An organic radical with 11 nuclei, in a field

An electron spin 1/2 has H = 300 Sᶻ + Σ A S·I (model values, MHz) with 4 × ¹⁴N (I = 1, A = 60), 3 × ¹⁹F (I = 1/2, A = 24) and 4 × ¹H (I = 1/2, A = 10). Bound the lowest energy E at M = Sᶻ + Σ Iᶻ = −6, 0 and 4.

Bounds are rounded outwards (lower ones down, upper ones up), and the pieces' minima and the coefficients in Hψ/ψ are rounded down. Gains and percentages come from the printed bounds.

A star of bonds has no sign problem, so by Perron–Frobenius each group's total spin K is maximal in the lowest state, K = (4, 3/2, 2). Give each a piece A S·K + βSᶻ − μm, with m = Sᶻ + Kᶻ. These sum to H − μM if Σβ = 300 + 2μ, and then E ≥ μM + the sum of their minima. Their lower Breit–Rabi levels are −A/4 − μm − ½√(A²(K+½)² + 2Aβm + β²), or AK/2 ± β/2 − μm in the stretched states m = ±(K+½). With μ = 0, β = (193, 74, 33) gives E ≥ −233.638 − 59.226 − 28.500 = −321.364 at every M.

Barta's bound is E ≥ min Hψ/ψ for any ψ > 0, with the off-diagonal elements made negative. View a group as 2K qubits with n up, and take ψ = Π zⁿ. To the diagonal energy, flip-flops add −Σ|A|z(2K − n)/2 with the electron up, and −Σ|A|n/(2z) with it down.

M = −6. The basis state Sᶻ = −1/2, Kᶻ = (−2, −3/2, −2) gives E ≤ −(300 − 60×2 − 24×3/2 − 10×2)/2 = −62. With μ = −32 the minima are:
  A = 60, β = 219, at m = −5/2: −15 − 80 − ½√(270² − 65700 + 219²) ≥ −212.432
  A = 24, β = 25, at m = −1: −6 − 32 − ½√(48² − 1200 + 25²) ≥ −58.791
  A = 10, β = −8, at m = −5/2 (stretched): 10 + 4 − 80 ≥ −66.000
So E ≥ −212.432 − 58.791 − 66.000 + 192 = −145.223. With z = (0.64, 0.19, 0.07), Hψ/ψ is at least:
  electron up, Σn = 1: −159.84 + 49.2n₁ + 14.28n₂ + 5.35n₃, least at (0, 0, 1): −154.49
  electron down, Σn = 2: −2 − 76.875n₁ − 75.158n₂ − 76.429n₃, least at (2, 0, 0): −155.75
So E ≥ −155.75 by Barta. Diagonalizing 9 states certifies [−140.197, −140.196], with ⟨Kᶻ⟩ ≈ (−2.41, −1.42, −1.98).

M = 0. The basis state Sᶻ = −1/2, Kᶻ = (4, −3/2, −2) gives E ≤ −(300 + 60×4 − 24×3/2 − 10×2)/2 = −242. With μ = −13.6 the minima are:
  A = 60, β = 172, at m = 5/2: −15 + 34 − ½√(270² + 51600 + 172²) ≥ −177.268
  A = 24, β = 82.8, at m = −1: −6 − 13.6 − ½√(48² − 3974.4 + 82.8²) ≥ −55.605
  A = 10, β = 18, at m = −3/2: −2.5 − 20.4 − ½√(25² − 540 + 18²) ≥ −33.012
So E ≥ −177.268 − 55.605 − 33.012 = −265.885. With z = (1.8, 1, 1), Hψ/ψ is at least:
  electron up, Σn = 7: −486 + 84n₁ + 24n₂ + 10n₃, least at (0, 3, 4): −374
  electron down, Σn = 8: −2 − 46.667n₁ − 24n₂ − 10n₃, least at (8, 0, 0): −375.336
So E ≥ −375.336 by Barta. Diagonalizing 40 states certifies [−260.54, −260.53], with ⟨Kᶻ⟩ ≈ (3.39, −1.00, −1.96).

M = 4. The basis state Sᶻ = −1/2, Kᶻ = (4, 3/2, −1) gives E ≤ −(300 + 60×4 + 24×3/2 − 10×1)/2 = −283. With μ = −5.5 the minima are:
  A = 60, β = 163, at m = 7/2: −15 + 19.25 − ½√(270² + 68460 + 163²) ≥ −200.646
  A = 24, β = 67, at m = 1: −6 + 5.5 − ½√(48² + 3216 + 67²) ≥ −50.523
  A = 10, β = 59, at m = −3/2: −2.5 − 8.25 − ½√(25² − 1770 + 59²) ≥ −34.917
So E ≥ −200.646 − 50.523 − 34.917 − 22 = −308.086. With z = (4.3, 12, 31), Hψ/ψ is at least:
  electron up, Σn = 11: −2082 + 159n₁ + 156n₂ + 160n₃, least at (8, 3, 0): −342
  electron down, Σn = 12: −2 − 36.977n₁ − 13n₂ − 5.162n₃, least at (8, 3, 1): −341.978
So E ≥ −342 by Barta. Diagonalizing 24 states certifies [−297.406, −297.405], with ⟨Kᶻ⟩ ≈ (3.95, 1.47, −0.95).

Each bound's distance from the upper end of E's enclosure, relative to that end's gain below the basis state. The last two bounds optimize a log ψ that is quadratic in the n's:
M | gain | pieces | Barta | quadratic, lower | quadratic, upper
−6 | 78.196 | 6.4% | 20% | −140.197 (<0.01%) | −140.196 (<0.01%)
0 | 18.53 | 29% | 620% | −263.73 (17%) | −260.42 (0.59%)
4 | 14.405 | 74% | 310% | −300.07 (19%) | −297.391 (0.097%)